Moments of a positive wave function for a linear rotor in an axial field

(a) A linear rotor has H = L² + V with V = 6 cos²θ, in units of its rotational constant. E₀ is its lowest energy with L_z = 2. Enclose E₀ by the method of Handy and Bessis, with no trial state.
(b) As in (a), with V = 16 cos²θ.

Bounds are rounded outwards (lower ones down, upper ones up). Gaps and percentages come from the rounded numbers as printed.

(a) Writing ψ = f(θ) sin²θ e^(2iϕ) turns H into −∇² + V on f, where ∇²f = f″ + 5f′ cot θ, with weight sin⁵θ, and V gains the constant 6. With c = cos θ ∈ [−1, 1] and the constant 6 included, V = 6c² + 6.

The lowest eigenfunction f is positive, so μₙ = (c²ⁿ, f) are moments of a positive measure; set μ₀ = 1. Moving H onto the test function gives Eμₙ = (Hc²ⁿ, f), which fixes each next moment.

Eμ₀ = 6μ₀ + 6μ₁ gives μ₁ = (E − 6)/6. As c² ≥ 0, μ₁ ≥ 0, that is E ≥ 6. As 1 − c² ≥ 0, μ₀ − μ₁ ≥ 0, that is E ≤ 12.

Eμ₁ = −2μ₀ + 20μ₁ + 6μ₂ gives μ₂ = (E² − 26E + 132)/36. As c²(1 − c²) ≥ 0, μ₁ − μ₂ ≥ 0, that is −E² + 32E − 168 ≥ 0. Its real zeros are near 6.6192 and 25.4. It is negative on [6, 6.61], so E₀ > 6.61. By Cauchy–Schwarz, μ₀μ₂ − μ₁² ≥ 0, that is E ≤ 48/7.

Eμ₂ = −12μ₁ + 42μ₂ + 6μ₃ gives μ₃ = (E³ − 68E² + 1296E − 5976)/216. By Cauchy–Schwarz with weight c², μ₁μ₃ − μ₂² ≥ 0, that is −11E³ + 382E² − 3444E + 9216 ≥ 0. Its real zeros are near 5.50, 6.792288 and 22.4. It is negative on [6.61, 6.7922], so E₀ > 6.7922. By Cauchy–Schwarz with weight 1 − c², (μ₀ − μ₁)(μ₂ − μ₃) − (μ₁ − μ₂)² ≥ 0, that is −11E³ + 490E² − 6720E + 26496 ≥ 0. Its real zeros are near 6.799272, 17.5 and 20.3. It is negative on [6.7993, 48/7], so E₀ < 6.7993.

Eμ₃ = −30μ₂ + 72μ₃ + 6μ₄ gives μ₄ = (E⁴ − 140E³ + 6372E² − 103968E + 454032)/1296. By Cauchy–Schwarz with weight c² − c⁴, (μ₁ − μ₂)(μ₃ − μ₄) − (μ₂ − μ₃)² ≥ 0, that is −5E⁵ + 540E⁴ − 20800E³ + 349128E² − 2465856E + 6082560 ≥ 0. Its real zeros are near 6.44, 6.794169, 22.4, 27.9 and 44.4. It is negative on [6.7922, 6.7941], so E₀ > 6.7941. By Cauchy–Schwarz with weight c⁴, μ₂μ₄ − μ₃² ≥ 0, that is −5E⁵ + 488E⁴ − 16652E³ + 250992E² − 1673136E + 4036608 ≥ 0. Its real zeros are near 6.794306, 7.12, 16.7, 22.4 and 44.6. It is negative on [6.7944, 6.7993], so E₀ < 6.7944.

So 6.79410 ≤ E₀ ≤ 6.79440, a gap of 0.0044% of the height above the bottom of the well. Numerically (uncertified) E₀ ≈ 6.794253. On the same scale the lower bounds 6.00000, 6.61000, 6.79220 and 6.79410 miss it by 12%, 2.7%, 0.030% and 0.0023%, and the upper bounds 12.00000, 6.85715, 6.79930 and 6.79440 by 77%, 0.93%, 0.074% and 0.0022%.

(b) With c = cos θ ∈ [−1, 1] and the constant 6 included, V = 16c² + 6.

Eμ₀ = 6μ₀ + 16μ₁ gives μ₁ = (E − 6)/16. As c² ≥ 0, μ₁ ≥ 0, that is E ≥ 6. As 1 − c² ≥ 0, μ₀ − μ₁ ≥ 0, that is E ≤ 22.

Eμ₁ = −2μ₀ + 20μ₁ + 16μ₂ gives μ₂ = (E² − 26E + 152)/256. As c²(1 − c²) ≥ 0, μ₁ − μ₂ ≥ 0, that is −E² + 42E − 248 ≥ 0. Its real zeros are near 7.1076 and 34.9. It is negative on [6, 7.1], so E₀ > 7.1. By Cauchy–Schwarz, μ₀μ₂ − μ₁² ≥ 0, that is E ≤ 58/7.

Eμ₂ = −12μ₁ + 42μ₂ + 16μ₃ gives μ₃ = (E³ − 68E² + 1436E − 7536)/4096. By Cauchy–Schwarz with weight c², μ₁μ₃ − μ₂² ≥ 0, that is −11E³ + 432E² − 4124E + 11056 ≥ 0. Its real zeros are near 4.80, 7.87792 and 26.6. It is negative on [7.1, 7.877], so E₀ > 7.877. By Cauchy–Schwarz with weight 1 − c², (μ₀ − μ₁)(μ₂ − μ₃) − (μ₁ − μ₂)² ≥ 0, that is −11E³ + 720E² − 14940E + 78896 ≥ 0. Its real zero is near 7.96827. It is negative on [7.969, 58/7], so E₀ < 7.969.

So 7.877 ≤ E₀ ≤ 7.969, a gap of 1.2% of the height above the bottom of the well. Numerically (uncertified) E₀ ≈ 7.9039. On the same scale the lower bounds 6.000, 7.100 and 7.877 miss it by 24%, 10% and 0.34%, and the upper bounds 22.000, 8.286 and 7.969 by 178%, 4.8% and 0.82%.